Testing a local energy with a kink for a linear-plus-quartic potential on the line

(a) A particle on the line has H = −d²/dx² + V with V = x⁴/2 − |x|/2 (ħ²/2m = 1). E₀ is its lowest energy. It is claimed that ξ = exp(|x|/2 − x²/2) has Hξ/ξ ≥ C = 283/400 for x ≠ 0, and hence that E₀ ≥ C. Check the argument and its conclusion.
(b) As in (a), with V = x⁴ − |x|/2, ξ = exp(|x|/2 − 5x²/8) and C = 49/50.
(c) As in (a), with V = 2x⁴ − |x|/2, ξ = exp(|x|/2 − 5x²/6) and C = 971/720.

Bounds are rounded outwards (lower ones down, upper ones up). Gaps and percentages come from the rounded numbers as printed.

(a) The ground state has no node, so work among even states. By symmetry all formulas are written for x > 0.

With W = −ξ′/ξ = x − 1/2 and U = V + W′ − W²,
  W′ = 1 and W² = x² − x + 1/4
  U = x⁴/2 − x² + x/2 + 3/4
  U − 283/400 = x⁴/2 − x² + x/2 + 17/400 = x(x − 5/6)²(x/2 + 5/6) + (1/24)(x − 1)² + x/216 + 1/1200 ≥ 0
so the premise is right. But W jumps from 1/2 to −1/2 at the origin, which adds −δ(x) to U. The argument proves only H + δ(x) ≥ 283/400.

The state ψ = e^(−a²x²/2) has ⟨xⁿ⁺²⟩/⟨xⁿ⟩ = (n + 1)/(2a²) and ⟨x⟩ = 1/(√π·a), and kinetic energy a²/2. So ⟨H⟩ = a²/2 + 3/(8a⁴) − 1/(2√π·a), which has a minimum near a = 1.03, and a = 1 gives E₀ ≤ 1/2 + 3/8 − 1/(2√π) = 7/8 − 1/(2√π) < 0.593. That is less than C, so the conclusion is false.

A valid lower bound. For real W(x), integrating ‖ψ′ + Wψ‖² by parts gives H = A†A + U, with A = d/dx + W and U = V + W′ − W² (W(0) = 0 leaves no boundary term). As A†A ≥ 0, E₀ ≥ inf U, and a number lies under U if the difference can be written with no negative term. With W = bx² + ax, U = (1/2 − b²)x⁴ − 2abx³ − a²x² + (2b − 1/2)x + a, and inf U is largest near a = 0.495 and b = 0.408. For W = 19x²/50 + x/2,
  W′ = 19x/25 + 1/2 and W² = 361x⁴/2500 + 19x³/50 + x²/4
  U = 889x⁴/2500 − 19x³/50 − x²/4 + 13x/50 + 1/2
  U − 19/40 = (x − 1)²(889x²/2500 + 207x/625 + 9/625) + (53/1250)(x − 1/2)² ≥ 0
so E₀ ≥ 19/40 = 0.475.

So 0.475 ≤ E₀ ≤ 0.593, a gap of 15% of the zero-point energy (0.796). Numerically (uncertified) E₀ ≈ 0.5602. On the same scale the lower bound misses it by 11%, and the upper by 4.1%. C = 0.7075 lies above the numerical E₀ by 19% of that scale.

(b) With W = −ξ′/ξ = 5x/4 − 1/2 and U = V + W′ − W²,
  W′ = 5/4 and W² = 25x²/16 − 5x/4 + 1/4
  U = x⁴ − 25x²/16 + 3x/4 + 1
  U − 49/50 = x⁴ − 25x²/16 + 3x/4 + 1/50 = x(x − 3/4)²(x + 3/2) + (1/8)(x − 2/5)² + x/160 ≥ 0
so the premise is right. But W jumps from 1/2 to −1/2 at the origin, which adds −δ(x) to U. The argument proves only H + δ(x) ≥ 49/50.

The state ψ = e^(−a²x²/2) has ⟨xⁿ⁺²⟩/⟨xⁿ⟩ = (n + 1)/(2a²) and ⟨x⟩ = 1/(√π·a), and kinetic energy a²/2. So ⟨H⟩ = a²/2 + 3/(4a⁴) − 1/(2√π·a), which has a minimum near a = 1.17, and a = 5/4 gives E₀ ≤ 25/32 + 192/625 − 2/(5√π) < 0.863. That is less than C, so the conclusion is false.

A valid lower bound. With W = bx² + ax, U = (1 − b²)x⁴ − 2abx³ − a²x² + (2b − 1/2)x + a, and inf U is largest near a = 0.719 and b = 0.511. For W = 7x²/15 + 11x/15,
  W′ = 14x/15 + 11/15 and W² = 49x⁴/225 + 154x³/225 + 121x²/225
  U = 176x⁴/225 − 154x³/225 − 121x²/225 + 13x/30 + 11/15
  U − 11/16 = (x − 7/8)²(176x²/225 + 154x/225 + 44/735) + 11x²/8820 + 709x/50400 ≥ 0
so E₀ ≥ 11/16 > 0.687.

So 0.687 ≤ E₀ ≤ 0.863, a gap of 18% of the zero-point energy (0.999). Numerically (uncertified) E₀ ≈ 0.8118. On the same scale the lower bound misses it by 12%, and the upper by 5.1%. C = 0.98 lies above the numerical E₀ by 17% of that scale.

(c) With W = −ξ′/ξ = 5x/3 − 1/2 and U = V + W′ − W²,
  W′ = 5/3 and W² = 25x²/9 − 5x/3 + 1/4
  U = 2x⁴ − 25x²/9 + 7x/6 + 17/12
  U − 971/720 = 2x⁴ − 25x²/9 + 7x/6 + 49/720 = (x − 7/10)²(2x² + 14x/5 + 59/450) + (7/225)(x − 7/20)² ≥ 0
so the premise is right. But W jumps from 1/2 to −1/2 at the origin, which adds −δ(x) to U. The argument proves only H + δ(x) ≥ 971/720.

The state ψ = e^(−a²x²/2) has ⟨xⁿ⁺²⟩/⟨xⁿ⟩ = (n + 1)/(2a²) and ⟨x⟩ = 1/(√π·a), and kinetic energy a²/2. So ⟨H⟩ = a²/2 + 3/(2a⁴) − 1/(2√π·a), which has a minimum near a = 1.32, and a = 4/3 gives E₀ ≤ 8/9 + 243/512 − 3/(8√π) < 1.152. That is less than C, so the conclusion is false.

A valid lower bound. With W = bx² + ax, U = (2 − b²)x⁴ − 2abx³ − a²x² + (2b − 1/2)x + a, and inf U is largest near a = 0.990 and b = 0.657. For W = 2x²/3 + x,
  W′ = 4x/3 + 1 and W² = 4x⁴/9 + 4x³/3 + x²
  U = 14x⁴/9 − 4x³/3 − x² + 5x/6 + 1
  U − 39/40 = 14x⁴/9 − 4x³/3 − x² + 5x/6 + 1/40 = x(x − 5/6)²(14x/9 + 34/27) + (1/54)(x − 10/9)² + 187/87480 ≥ 0
so E₀ ≥ 39/40 = 0.975.

So 0.975 ≤ E₀ ≤ 1.152, a gap of 14% of the zero-point energy (1.26). Numerically (uncertified) E₀ ≈ 1.1158. On the same scale the lower bound misses it by 11%, and the upper by 2.9%. C ≈ 1.3486 lies above the numerical E₀ by 18% of that scale.